Closed-form bounds for a benzenoid C₃₄H₂₀ hydrocarbon of eight rings in the Hubbard model

The molecule is C₃₄H₂₀, with the SMILES c1ccc2cc3c(ccc4cc5c(ccc6ccc7cc8ccccc8cc7c65)cc43)cc2c1. Its 34 carbons, numbered in that order, have one π orbital each, and the 41 bonds are 1–2–…–29, 30–31, 32–33–34, 1–34, 4–33, 6–31, 7–32, 10–31, 12–29, 13–30, 16–29, 19–28 and 21–26. The Hamiltonian is H = −t Σ hᵢⱼ + U Σ nᵢ↑nᵢ↓, where hᵢⱼ = Σσ (c†ᵢσ cⱼσ + h.c.) hops along a bond. Here t = 1 and U = 6, so energies are in units of t.

We bracket E₀, the lowest energy of this finite lattice model with 34 π electrons, from the bond graph and its spectrum. Working figures are rounded, while bounds come from interval arithmetic.

Bounds are rounded outwards (lower ones down, upper ones up), and working figures to the nearest. Gaps and percentages come from the printed bounds.

The graph is bipartite, with the 17 atoms 1, 3, 5, 7, 9, 11, 13, 15, 17, 19, 21, 23, 25, 27, 29, 31 and 33 on one sublattice and 17 on the other, so by Lieb's theorem the ground state has spin 0. Its adjacency matrix A has no zero eigenvalues, and the eigenvalues are ±x, where y = x² solves y¹⁷ − 41y¹⁶ + 758y¹⁵ − … − 1369 = 0. So x = 2.57137, 2.45146, 2.27059, 2.09513, 1.84941, 1.63018, 1.51102, 1.46164, 1.37362, 1.25124, 1.15441, 1.07810, 1, 0.81347, 0.61222, 0.45006 and 0.38649. Dropping the repulsion gives E₀ ≥ −2Σx ≥ −47.921.

Langer and Mattis's bound splits H − 51 by spin, into two copies of Tσ + 1.5Σsᵢ(nᵢσ − ½), where Tσ is one spin's hopping and sᵢ = 2nᵢ,−σ − 1 = ±1 is conserved. With s the diagonal matrix of those signs, each is at least −½tr√(A² + 2.25 − 1.5(As + sA)). Changing sign on one sublattice reverses only the last term, so by concavity it can be dropped:
E₀ ≥ 51 − tr√(A² + 2.25) ≈ 51 − 2(2.9769 + 2.8740 + 2.7213 + 2.5767 + 2.3812 + 2.2153 + 2.1291 + 2.0944 + 2.0339 + 1.9534 + 1.8928 + 1.8472 + 1.8028 + 1.7064 + 1.6201 + 1.5661 + 1.5490) = −20.8812, and the certified bound is E₀ ≥ −20.882.

Counting closed walks avoids the eigenvalues. From tr A² = 82, Jensen's inequality gives E₀ ≥ 51 − 34√(41/17 + 2.25) ≥ −22.410. The graph has 41 bonds, 62 two-bond paths, 93 three-bond paths, 14 three-armed stars and eight 6-cycles, so tr A⁴ = 2×41 + 4×62 = 330 and tr A⁶ = 2×41 + 12×62 + 6×93 + 12×14 + 12×8 = 1648. The Gauss rule with these moments of y = x² has nodes at the roots of 1124y² − 7243y + 6559, 1.0899 and 5.3540, with weights 23.4602 and 10.5398. It can only overestimate √(y + 2.25), whose fourth derivative is negative, so E₀ ≥ −20.939, which recovers 96% of the 1.528 that Jensen lost.

For upper bounds, let the two spins fill the negative levels of −A with opposite staggered potentials ±Δ. At Δ = 2.6, with ω = √(x² + Δ²), each eigenvalue ±x contributes −x²/ω to the hopping energy and Δ/ω to the total staggered moment.

x | eigenvalues | ω | x²/ω | Δ/ω
2.57137 | 2 | 3.65677 | 1.80814 | 0.71101
2.45146 | 2 | 3.57347 | 1.68174 | 0.72758
2.27059 | 2 | 3.45189 | 1.49355 | 0.75321
2.09513 | 2 | 3.33910 | 1.31460 | 0.77865
1.84941 | 2 | 3.19066 | 1.07198 | 0.81488
1.63018 | 2 | 3.06879 | 0.86597 | 0.84724
1.51102 | 2 | 3.00719 | 0.75924 | 0.86459
1.46164 | 2 | 2.98268 | 0.71627 | 0.87170
1.37362 | 2 | 2.94055 | 0.64166 | 0.88419
1.25124 | 2 | 2.88541 | 0.54259 | 0.90109
1.15441 | 2 | 2.84476 | 0.46846 | 0.91396
1.07810 | 2 | 2.81466 | 0.41294 | 0.92374
1.00000 | 2 | 2.78568 | 0.35898 | 0.93334
0.81347 | 2 | 2.72429 | 0.24290 | 0.95438
0.61222 | 2 | 2.67111 | 0.14032 | 0.97338
0.45006 | 2 | 2.63867 | 0.07676 | 0.98534
0.38649 | 2 | 2.62857 | 0.05683 | 0.98913

The hopping energy is −25.30586, and the moment per atom is m = 0.872201. Each atom's double occupancy is (1 − mᵢ²)/4, and uneven moments only lower the total, so this spin-density wave's repulsion is at most 51(1 − m²) ≈ 12.20254, and E₀ ≤ −13.103. A self-consistent unrestricted determinant reaches −13.130, with |n↑ − n↓| = 0.89 (1, 2, 3, 5, 8, 9, 11, 14, 15, 17, 18, 20, 22, 23, 24, 25, 27, 30, 32, 34), 0.85 (29) and 0.84 (4, 6, 7, 10, 12, 13, 16, 19, 21, 26, 28, 31, 33) on the atoms in brackets.

A product of singlets puts the six-electron ground state on the hexagons {1, 2, 3, 4, 33, 34}, {10, 11, 12, 13, 30, 31}, {16, 17, 18, 19, 28, 29} and {21, 22, 23, 24, 25, 26} (at most −2.6485 each) and the two-electron one on 5–6, 7–32, 8–9 and 14–15 (3 − √13 = −0.6056 each), and leaves one electron on each of atoms 20 and 27. The other 13 bonds average to zero, so E₀ ≤ −13.016.

With the unrestricted determinant, −20.882 ≤ E₀ ≤ −13.130, a gap of 59% of that state's binding energy from separate atoms. The ground state is also a trial state at any other U′, with energy E₀ + (U′ − 6)D, where D = Σ⟨nᵢ↑nᵢ↓⟩. Langer and Mattis's bound is −34.563 at U′ = 2 and −7.900 at U′ = 20, so (−7.900 + 13.130)/14 ≤ D ≤ (−13.130 + 34.563)/4. The mean double occupancy D/34 therefore lies between 0.010 and 0.158.